BH⁵⁺ at a bond length of 0.8, lowest π state: a moment bootstrap for the energy, and which identities to add

An electron moves around two fixed nuclei on the z axis: A, of charge 5, at z = −0.4, and B, of charge 1, at z = 0.4. The boron nucleus is A, not B. The electron's distances are a from A and b from B. E is the lowest level with angular momentum 1 about the z axis. In atomic units, without the constant Coulomb energy between A and B,
  H = −∇²/2 + V, with V = −5/a − 1/b.
A large variational calculation gives E ≈ −4.05915 (computed), and the continuum for this symmetry starts at 0. The task is to prove a lower bound without a basis set.

Use the prolate spheroidal coordinates λ = 5(a + b)/4 and μ = 5(a − b)/4, and let p = λ² − μ², so that λ ≥ 1, −1 ≤ μ ≤ 1 and V = 10μ/p − 15λ/p. The lowest state is unique and has no nodes beyond those that its symmetry forces, so it is χ times a function of λ and μ, where χ = x + iy. As ∇²χ = 0, ∇²(χf) = χΔf, where Δf = ∇²f + 2∇χ·∇f/χ. Then
  |∇λ|² = 25(λ² − 1)/(4p), |∇μ|² = 25(1 − μ²)/(4p), ∇λ·∇μ = 0, Δλ = 25λ/p, Δμ = −25μ/p.

Let ψ be the lowest state, ⟨X⟩ the mean of X with weight |ψ|², and g = ∇ ln(ψ/χ). For any function f, ⟨f(H − E)⟩ = 0, which after integrating by parts reads
  ⟨f|g|²/2 + f(V − E) − Δf/4⟩ = 0.
For any vector field Y, integrating by parts gives
  ⟨Y·g + div Y/2⟩ = 0,
where div includes the weight |χ|², so that div(h∇v) = ∇h·∇v + hΔv. Here Y and ∇f must stay bounded near the charges, have no jumps, and grow at most like a power, so that no boundary term is left. The bootstrap keeps a few of these identities, forgets that they come from a wave function, and allows any probability distribution of the configuration and of g that satisfies them. The bound is the lowest energy of any allowed distribution. An identity that this distribution already satisfies can't improve it alone. One that it violates may not either, if other distributions tie with it. To prove a bound, add the identities with multipliers, so that f and Y become sums. Completing the square in g gives
  ⟨f(V − E) − Δf/4 + div Y/2 − |Y|²/(2f)⟩ ≤ 0, provided that f ≥ 0.
So if the function in these brackets is nowhere negative with E₀ in place of E, then (E − E₀)⟨f⟩ ≥ 0, and E ≥ E₀. “Proved” means that this was verified rigorously for all configurations by Bernstein subdivision. Proved bounds are rounded down, and the gaps and their percentages come from the bounds and E as printed. Limits are for ε → 0⁺, and a vanishing probability can still add to a mean that is large there. The distributions are rounded, so they meet even the kept identities only to within about 3% of their terms.

Each round scans a list of 22 simple identities for single additions, taking each f with its matching Y. It also looks for groups, by adding all the identities up to some degree and, if they gain, dropping the least useful in turn. It sets aside additions that gain too little, are numerically doubtful, or would bring more than 6 new identities or 17 in all. Of the rest it keeps the one with the largest estimate of ln(old gap/new gap)/(n + 1), even if another has a better bound. Here n is the number of identities added, and the gap is to the computed E. Any other additions shown are picked afterwards, and only if their bounds are worse and don't nearly tie. The tests on the distributions also come afterwards, and play no part in the choice.

Start with (1) and (2):
  (1) f = 1: ⟨|g|²⟩/2 + 10⟨μ/p⟩ − 15⟨λ/p⟩ − E = 0.
  (2) Y = ∇λ: ⟨∇λ·g⟩ + 25⟨λ/p⟩/2 = 0.
With f = 1 and Y = 2∇λ, E ≥ −12.5 is proved, which leaves a gap of 8.4 to the computed E.
The allowed distribution with the lowest energy is about this one (computed), which no wave function has:
  probability 1 at λ = 1/ε + 1, μ = 0 (far away, in the midplane), with g = −2∇λ
  probability 2ε at λ = 1, μ = ε − 1 (at A), with g = −2∇λ

Round 1. Some of the candidate identities, tested on this distribution with E = −12.5:
  (3) Y = ∇μ: ⟨∇μ·g⟩ − 25⟨μ/p⟩/2 = 0.
    Here the left side is 0 + 12.5 ≈ 12.5.
  (4) Y = μ∇μ: ⟨μ∇μ·g⟩ + 25⟨1/p⟩/8 − 125⟨μ²/p⟩/8 = 0.
    Here the left side is 0 + 3.1 − 15.6 ≈ −12.5.
  (5) Y = λ∇μ: ⟨λ∇μ·g⟩ − 25⟨λμ/p⟩/2 = 0.
    Here the left side is 0 + 12.5 ≈ 12.5.
  (6) f = λ: ⟨λ|g|²⟩/2 − 25⟨λ/p⟩/4 − 15⟨λ²/p⟩ + 10⟨λμ/p⟩ − E⟨λ⟩ = 0.
    Here the left side tends to +∞.
  (7) Y = λ∇λ: ⟨λ∇λ·g⟩ + 125⟨λ²/p⟩/8 − 25⟨1/p⟩/8 = 0.
    Here the left side tends to −∞.
Adding identities to those kept so far would give (computed):
  (3): E ≥ −4.50
  (4): E ≥ −5.11
  (5): E ≥ −6.88
  (3) and (4): E ≥ −4.11
  (6) and (7): E ≥ −9.06
Keep (3) and (4). With f = 1 and Y = 1.11∇λ + (0.813 − 0.13μ)∇μ, E ≥ −4.115 is proved, which leaves a gap of 0.056.
The allowed distribution with the lowest energy is about this one (computed), which no wave function has:
  probability 0.9 at λ = 2.24, μ = −0.47 (0.71 from A), with g = −1.11∇λ − 0.874∇μ
  probability 0.1 at λ = 2.25, μ = 1 (on the axis, 0.50 from B), with g = −1.11∇λ − 0.683∇μ

Round 2. Some of the candidate identities, tested on this distribution with E = −4.115:
  (5) as above.
    Here the left side is −1.79 + 1.78 ≈ −0.01.
  (8) Y = μ∇λ: ⟨μ∇λ·g⟩ + 25⟨λμ/p⟩/2 = 0.
    Here the left side is 1.76 − 1.78 ≈ −0.02.
  (9) Y = λμ∇μ: ⟨λμ∇μ·g⟩ + 25⟨λ/p⟩/8 − 125⟨λμ²/p⟩/8 = 0.
    Here the left side is 0.84 + 1.49 − 2.32 ≈ 0.01.
  (10) f = μ: ⟨μ|g|²⟩/2 + 25⟨μ/p⟩/4 − 15⟨λμ/p⟩ + 10⟨μ²/p⟩ − E⟨μ⟩ = 0.
    Here the left side is −1.14 − 0.40 + 2.13 + 0.66 − 1.33 ≈ −0.08.
  (11) Y = μ²∇μ: ⟨μ²∇μ·g⟩ + 25⟨μ/p⟩/4 − 75⟨μ³/p⟩/4 = 0.
    Here the left side is −0.176 − 0.397 − 0.096 ≈ −0.669.
Adding identities to those kept so far would give (computed):
  (5): no gain (meaning under about 1% of what is left to gain)
  (8): no gain
  (9): no gain
  (8) and (10): E ≥ −4.099
  (11): E ≥ −4.094
Keep (11). With f = 1 and Y = 1.11∇λ + (0.83 − 0.124μ − 0.03μ²)∇μ, E ≥ −4.095 is proved, which leaves a gap of 0.036.
The allowed distribution with the lowest energy is about this one (computed), which no wave function has:
  probability 0.827 at λ = 2.25, μ = −0.27 (0.79 from A), with g = −1.11∇λ − 0.861∇μ
  probability 0.13 at λ = 2.2, μ = −1 (on the axis, 0.48 from A), with g = −1.11∇λ − 0.924∇μ
  probability 0.043 at λ = 2.2, μ = 1 (on the axis, 0.48 from B), with g = −1.11∇λ − 0.676∇μ

Round 3. Some of the candidate identities, tested on this distribution with E = −4.095:
  (7) as above.
    Here the left side is −13.2 + 16.5 − 0.7 ≈ 2.6.
  (12) f = λ²: ⟨λ²|g|²⟩/2 + 25⟨1/p⟩/8 − 125⟨λ²/p⟩/8 − 15⟨λ³/p⟩ + 10⟨λ²μ/p⟩ − E⟨λ²⟩ = 0.
    Here the left side is 18.2 + 0.7 − 16.5 − 35.5 − 3.4 + 20.6 ≈ −15.9.
  (6) as above.
    Here the left side is 8.1 − 3.0 − 15.9 − 1.5 + 9.2 ≈ −3.1.
  (13) Y = λ²∇μ: ⟨λ²∇μ·g⟩ − 25⟨λ²μ/p⟩/2 = 0.
    Here the left side is −4.19 + 4.20 ≈ 0.01.
  (8) as above.
    Here the left side is 1.86 − 1.88 ≈ −0.02.
  (9) as above.
    Here the left side is 0.50 + 1.48 − 1.97 ≈ 0.01.
Adding identities to those kept so far would give (computed):
  (6) and (7): E ≥ −4.093
  (7), (12) and (13): E ≥ −4.067
  (8): no gain
  (9): no gain
Keep (7), (12) and (13). Leaving one of them out would give, for example (computed):
  (7) and (12) alone: E ≥ −4.072
  (12) and (13) alone: no gain
With f = 1 + 0.0026λ² and Y = (1.06444 + 0.027λ)∇λ + (0.8285 − 0.126μ + 0.0024λ² − 0.033μ²)∇μ, E ≥ −4.0672 is proved, which leaves a gap of 0.0081.
The allowed distribution with the lowest energy is about this one (computed), which no wave function has:
  probability 0.566 at λ = 1.82, μ = −0.27 (0.62 from A), with g = −1.1∇λ − 0.861∇μ
  probability 0.19 at λ = 3.63, μ = −1 (on the axis, 1.1 from A), with g = −1.12∇λ − 0.922∇μ
  probability 0.17 at λ = 3.94, μ = 1 (on the axis, 1.2 from B), with g = −1.13∇λ − 0.679∇μ
  probability 0.045 at λ = 1.8, μ = −1 (on the axis, 0.32 from A), with g = −1.1∇λ − 0.922∇μ
  probability 0.029 at λ = 3.6, μ = −0.2 (1.4 from A), with g = −1.12∇λ − 0.855∇μ

Round 4. Some of the candidate identities, tested on this distribution with E = −4.0672:
  (14) Y = μ³∇μ: ⟨μ³∇μ·g⟩ + 75⟨μ²/p⟩/8 − 175⟨μ⁴/p⟩/8 = 0.
    Here the left side is 0.02 + 0.56 − 1.06 ≈ −0.48.
  (5) as above.
    Here the left side is −1.63 + 1.68 ≈ 0.05.
  (8) as above.
    Here the left side is 1.23 − 1.68 ≈ −0.45.
Adding identities to those kept so far would give (computed):
  (14): E ≥ −4.0639
  (5): no gain
  (8): E ≥ −4.0659
Keep (14). With f = 1 + 0.0025λ² and Y = (1.06555 + 0.026λ)∇λ + (0.8313 − 0.12μ + 0.0022λ² − 0.0348μ² − 0.007μ³)∇μ, E ≥ −4.0641 is proved, which leaves a gap of 0.0050.
One more round was tried, but did not end in a better proved bound.

With 9 identities, the gap is 0.059% of the first one, and 0.12% of the binding energy.